A lower bound on the ³P° energy of Ca¹⁶⁺, starting from three moments of the distance between electrons

In Ca¹⁶⁺, N = 4 electrons move around a fixed nucleus of charge Z = 20. In atomic units their nonrelativistic Hamiltonian is H = Σ h_i + Σ 1/r_ij, with h = −½∇² − Z/r and the second sum over the 6 pairs. We bound E, the lowest energy with total spin S = 1, orbital angular momentum L = 1 and odd parity, in the continuum and not just in a basis set. H conserves those and the z components of S and L, so we fix them all. States and levels of H always mean those of this sector. Working is shown rounded, but the final bounds have been verified in interval arithmetic from the exact integrals. Bounds on E are rounded outwards, and the windows between them come from the printed numbers. Some other working uses unrounded values, so its last digits may not match, and a number printed as zero may only be small.

Shells and pairs
The levels of h are −Z²/2n², which is −200 for the K shell (1s) and −50 for the L shell (2s and 2p). Call everything orthogonal to them external, or X. There h ≥ −Z²/18 = −22.22. The lowest occupation of the shells is K²L², with a one-electron energy of −(5/4)Z² = −500. Its only ³P° term comes from the configuration 1s² 2s 2p.

The mean of any function of r₁₂ in a pair state is a combination of the direct and exchange radial integrals F^k and G^k of its k-th Legendre component. For Z = 1 these are:
integral | r₁₂ | 1/r₁₂ | 1/r₁₂²
F⁰(1s,1s) | 35/16 | 5/8 | 2/3
F⁰(1s,2s) | 1007/162 | 17/81 | 0.09007
G⁰(1s,2s) | −896/19683 | 16/729 | 512/10935
F⁰(1s,2p) | 2549/486 | 59/243 | 0.08833
G¹(1s,2p) | −896/2187 | 112/2187 | 256/3645
F⁰(2s,2p) | 2001/256 | 83/512 | 17/420
G¹(2s,2p) | −837/256 | 45/512 | 3/56

They scale as 1/Z, Z and Z². Here are the pair states at Z = 20, with the mean number of pairs that the ³P° term has in each.
pair | number | integrals | ⟨r₁₂⟩ | ⟨1/r₁₂⟩ | ⟨1/r₁₂²⟩
1s² ¹S | 1 | F⁰ | 0.1094 | 12.50 | 266.7
1s2s ¹S | 1/2 | F⁰ + G⁰ | 0.3085 | 4.636 | 54.76
1s2s ³S | 3/2 | F⁰ − G⁰ | 0.3131 | 3.759 | 17.30
1s2p ¹P° | 1/2 | F⁰ + (1/3)G¹ | 0.2554 | 5.197 | 44.70
1s2p ³P° | 3/2 | F⁰ − (1/3)G¹ | 0.2691 | 4.515 | 25.97
2s2p ³P° | 1 | F⁰ − (1/3)G¹ | 0.4453 | 2.656 | 9.048

The upper bound
Summed over the pairs, the repulsion is 12.50 + (1/2)·4.636 + (3/2)·3.759 + (1/2)·5.197 + (3/2)·4.515 + 2.656 = 32.48, so the hydrogenic state has the energy −467.52. With Z − q in place of Z in its orbitals, it has −(5/4)(Z² − q²) + 1.624(Z − q). That is least at q = 0.650, and gives E ≤ −468.04. Hydrogenic orbitals with the separate charges 19.7 for 1s, 18.8 for 2s and 18 for 2p, made orthogonal in order of n, give E ≤ −468.40.

A first lower bound
Bazley's inequality says that 1/r₁₂ ≥ Π(Π r₁₂ Π)⁻¹Π for any projector Π on pair states. For each pair we may choose Π according to where the other electrons are, since that commutes with everything that acts on the pair. Take Π to project on the KK, KL or LL pair states, whichever makes the number of K electrons 2. The resulting Hamiltonian conserves the occupation of the shells. With two K electrons, each pair within the K and L shells keeps a repulsion of 1/⟨r₁₂⟩. All other pairs keep nothing.

In K²L² the repulsion kept is 9.143 + (1/2)·3.241 + (3/2)·3.194 + (1/2)·3.915 + (3/2)·3.716 + 2.246 = 25.33, which gives an energy of −474.67. In K²LX, the K and L electrons must have spin 1/2. Of such terms, 1s² 2s ²S keeps the least repulsion, 9.143 + (1/2)·3.241 + (3/2)·3.194 = 15.55. In the same way, each other occupation that occurs in the sector has a floor under its energy.
occupation | one-electron energy ≥ | lowest term | repulsion kept | floor
K²LX | −472.22 | 1s² 2s ²S | 15.55 | −456.67
K²X² | −444.44 | 1s² ¹S | 9.14 | −435.30
KL³ | −350.00 | – | 0 | −350.00
KL²X | −322.22 | – | 0 | −322.22
KLX² | −294.44 | – | 0 | −294.44
L⁴ | −200.00 | – | 0 | −200.00
L³X | −172.22 | – | 0 | −172.22
L²X² | −144.44 | – | 0 | −144.44
Of the remaining occupations that symmetry doesn't rule out, KX³ has the lowest floor, −266.67.
Every floor is higher, so E ≥ −474.67.

Spending the spare energy
The other occupations have energy to spare, and we can trade it for more repulsion in the lowest one. Write V = 1/r₁₂, W = Π(Π r₁₂ Π)⁻¹Π and Q = 1 − Π. Bazley's inequality loses Δ = ΠVΠ − W. For any operator Y, expanding (1 − r₁₂Y)†V(1 − r₁₂Y) ≥ 0 gives V ≥ Y + Y† − Y†r₁₂Y. With Y = (1 − τ)W + τVΠ, that is V ≥ ΠVΠ − (1 − τ)²Δ + τ(QVΠ + ΠVQ). The last term takes the pair out of Π, and we remove it by completing a square with any κ > 0:
V ≥ ΠVΠ − (1 − τ)²Δ − τ²σ²/κ − κQ, where σ² = ΠV²Π − (ΠVΠ)².
The best τ is Δκ/(Δκ + σ²), which recovers τΔ. In return, a pair that is outside Π now attracts with strength κ. We use this only where the other electrons' shells are those of K²L² less a pair in Π, with its own κ and τ for KK, KL and LL pairs, and keep Bazley's inequality elsewhere.

For example, 1s2p ³P° has Δ = 4.515 − 1/0.2691 = 0.798 and σ² = 25.97 − 4.515² = 5.59. For small κ a class of pairs recovers about κΔ²/σ². Q can be divided as well. Let a pair with both electrons external pay κ′ in place of κ. If σ′² is the share of σ² that comes from such states, then σ²/κ becomes (σ² − σ′²)/κ + σ′²/κ′. Finding σ′² takes further exact integrals, beyond the three moments. Summed over the pairs:
pairs | Δ | σ² | σ′² | Δ²/σ²
KK | 3.36 | 110 | 76.6 | 0.10
KL | 3.38 | 38.6 | 14.3 | 0.30
LL | 0.411 | 1.99 | 0.637 | 0.085

Each other occupation pays for every pair whose removal leaves the same shells as removing a pair from K²L². Its spare energy, the height of its floor above −474.67, has to cover both that payment and the gain in the bound.
occupation | spare energy | payment
K²LX | 18.00 | 2κ_KL + κ_LL
K²X² | 39.37 | κ′_LL
KL³ | 124.7 | 3κ_KK + 3κ_KL
KL²X | 152.4 | κ_KK + 2κ_KL
KLX² | 180.2 | κ′_KL
L⁴ | 274.7 | 6κ_KK
L³X | 302.4 | 3κ_KK
L²X² | 330.2 | κ′_KK

The occupation with the least to spare for each payment is K²LX. A unit of its spare energy buys at first 0.30/2 = 0.15 from KL pairs or 0.085 from LL pairs, if κ′ = κ. It pays nothing for KK pairs, so only the other occupations limit κ_KK. We optimize the prices in several forms, to two digits, and note which occupation has the least left over.
form | κ_KK | κ_KL | κ_LL | κ′_KK | κ′_KL | κ′_LL | least left over | gain
all equal | 5.4 | 5.4 | 5.4 | 5.4 | 5.4 | 5.4 | K²LX | 1.78
only KK pairs | 40 | 0 | 0 | 40 | 0 | 0 | KL³ | 1.84
only KK and KL pairs | 33 | 7.4 | 0 | 33 | 7.4 | 0 | K²LX | 3.01
only KK and LL pairs | 40 | 0 | 15 | 40 | 0 | 15 | K²LX | 2.15
κ′ = κ in each class | 33 | 6.6 | 1.7 | 33 | 6.6 | 1.7 | K²LX | 3.03
all free | 33 | 6.2 | 1.4 | 320 | 170 | 35 | K²LX | 4.11

The proof
KK pairs: σ²/κ is 33.8/33 + 76.6/320 = 1.26, so take τ = 0.73 ≈ 3.36/(3.36 + 1.26). The loss is 0.27²·3.36 + 0.73²·1.26 = 0.918.
KL pairs: σ²/κ is 24.3/6.2 + 14.3/170 = 4.01, so take τ = 0.46 ≈ 3.38/(3.38 + 4.01). The loss is 0.54²·3.38 + 0.46²·4.01 = 1.83.
LL pairs: σ²/κ is 1.36/1.4 + 0.637/35 = 0.986, so take τ = 0.29 ≈ 0.411/(0.411 + 0.986). The loss is 0.71²·0.411 + 0.29²·0.986 = 0.290.
So K²L² keeps a repulsion of 32.48 − 3.04 = 29.44, for an energy of −470.56. After paying, the lowest other floors are −456.67 − 2·6.2 − 1.4 = −470.47 for K²LX, −435.30 − 35 = −470.30 for K²X² and −350.00 − 3·33 − 3·6.2 = −467.60 for KL³.

Result
−470.56 ≤ E ≤ −468.40. The window of 2.16 is 6.6% of the hydrogenic state's repulsion, where Bazley's inequality alone left 6.27.